Three bosons in a triple well, in one dimension

Three bosons (ħ = m = 1) move in the continuum on the whole line, in the potential v(x) = −4.5/cosh²(x + 2) − 4/cosh²(x) − 4/cosh²(x − 2). They have the softened dipolar repulsion w(r) = 2/(r² + 1)^(3/2). E is the lowest level, and E′ the second level.

Bounds, including those on v, orbital energies and Onsager's cost, are rounded outwards (lower ones down, upper ones up). Gaps come from the printed numbers.

Cutting the line at ±7 with Neumann conditions can only lower E, and v ≥ −0.001 outside. With one, two or three particles out there, their repulsion dropped and the rest bounded as below, the energy is at least −7.441 − 0.001 = −7.442, −3.983 − 2 × 0.001 = −3.985 or −3 × 0.001 = −0.003. So a lower bound for |x| < 7 holds on the whole line, up to −7.442.

Inside the cuts, orbitals 1 to 3 have energies of at least −3.983, −3.575, −3.086. Dropping w gives E ≥ −3 × 3.983 = −11.949.

Onsager: w is positive definite, so the three particles with countercharges 0.9, 1 and 0.6 at −2, 0 and 2 have energy ≥ 0, self-terms included. In place of their repulsion, v gains 0.9w(|x + 2|) + w(|x|) + 0.6w(|x − 2|), at a cost of ½(3 + 0.9² + 1² + 0.6²)w(0) + 1.5w(2) + 0.54w(4) ≤ 5.454. The new levels inside the cuts give E ≥ −3 × 2.315 − 5.454 = −12.399, worse than dropping w.

A preliminary trial state gives E ≤ −10.36. Bazley's inequality w ≥ P[P(w + c)⁻¹P]⁻¹P − c holds for any projection P and shift c > 0. If P keeps the orbital products with energy under the cutoff −10.36 + 3c, all others stay at or above −10.36, and a finite matrix gives the bound. Projected singly, the pairs in the orbitals (1,1,1), even or odd under exchange, would trade means for harmonic means:
pair | number | ⟨w⟩ | 1/⟨1/(w + 0.3)⟩ − 0.3
(1,1) even | 3 | 0.848 | 0.491
First order is about −11.949 + 3 × 0.848 ≈ −9.405. The cutoff −9.46 keeps eleven states and gives −10.433. The best trial state's main configurations in the first eight orbitals have these uncertified weights.
orbitals | energy | in that matrix's lowest state | in the best trial state
(1,1,1) | −3 × 3.983 = −11.949 | 0.4335 | 0.3888
(1,1,3) | −2 × 3.983 − 3.086 = −11.052 | 0.2732 | 0.2724
(1,1,2) | −2 × 3.983 − 3.575 = −11.541 | 0.1213 | 0.1358
(1,2,2) | −3.983 − 2 × 3.575 = −11.133 | 0.1226 | 0.1148
(2,2,2) | −3 × 3.575 = −10.725 | 0.0334 | 0.0422
(2,3,3) | −3.575 − 2 × 3.086 = −9.747 | 0.0109 | 0.0110
(3,3,3) | −3 × 3.086 = −9.258 | left out | 0.0100
all others | – | 0.0051 | 0.0250

Rayleigh–Ritz with walls at ±7 gives upper bounds, and gaps are relative to w's effect, 1.59.
c | cutoff | Neumann states | lower | upper | gap | time
0.3 | −9.46 | 11 | −10.44 | −10.27 | 11% | 40 ms
1 | −7.36 | 32 | −10.374 | −10.356 | 1.1% | 50 ms
2 | −4.36 | 118 | −10.3639 | −10.3617 | 0.14% | 70 ms
3 | −1.36 | 294 | −10.36278 | −10.36225 | 0.033% | 0.11 s
5 | 4.64 | 905 | −10.362459 | −10.362394 | 0.0041% | 0.45 s
So −10.362459 ≤ E ≤ −10.362394. Removing particles in turn leaves two particles in [−7.44005, −7.44004], costing 2.922344 to 2.922419, then one particle in [−3.98206, −3.98205], costing 3.45798 to 3.45800.

The same method encloses the other states.
state | bound without w (inside the cuts) | main orbitals and weight | lower | upper | minus E
second level | −11.541 | (1,1,2), 26% | −9.67340 | −9.67315 | [0.688994, 0.689309]
third level | −11.133 | (1,2,3), 31% | −9.32464 | −9.32432 | [1.037754, 1.038139]

Other repulsions give:
w | E | E′ − E
0.2/(r² + 1)^(3/2) | [−11.70469, −11.70459] | [0.42714, 0.42736]
0.5/(r² + 1)^(3/2) | [−11.38891, −11.38855] | [0.44401, 0.44478]
1/(r² + 1)^(3/2) | [−10.96688, −10.96620] | [0.49139, 0.49302]
3/(r² + 1)^(3/2) | [−9.91525, −9.91505] | [0.90075, 0.90255]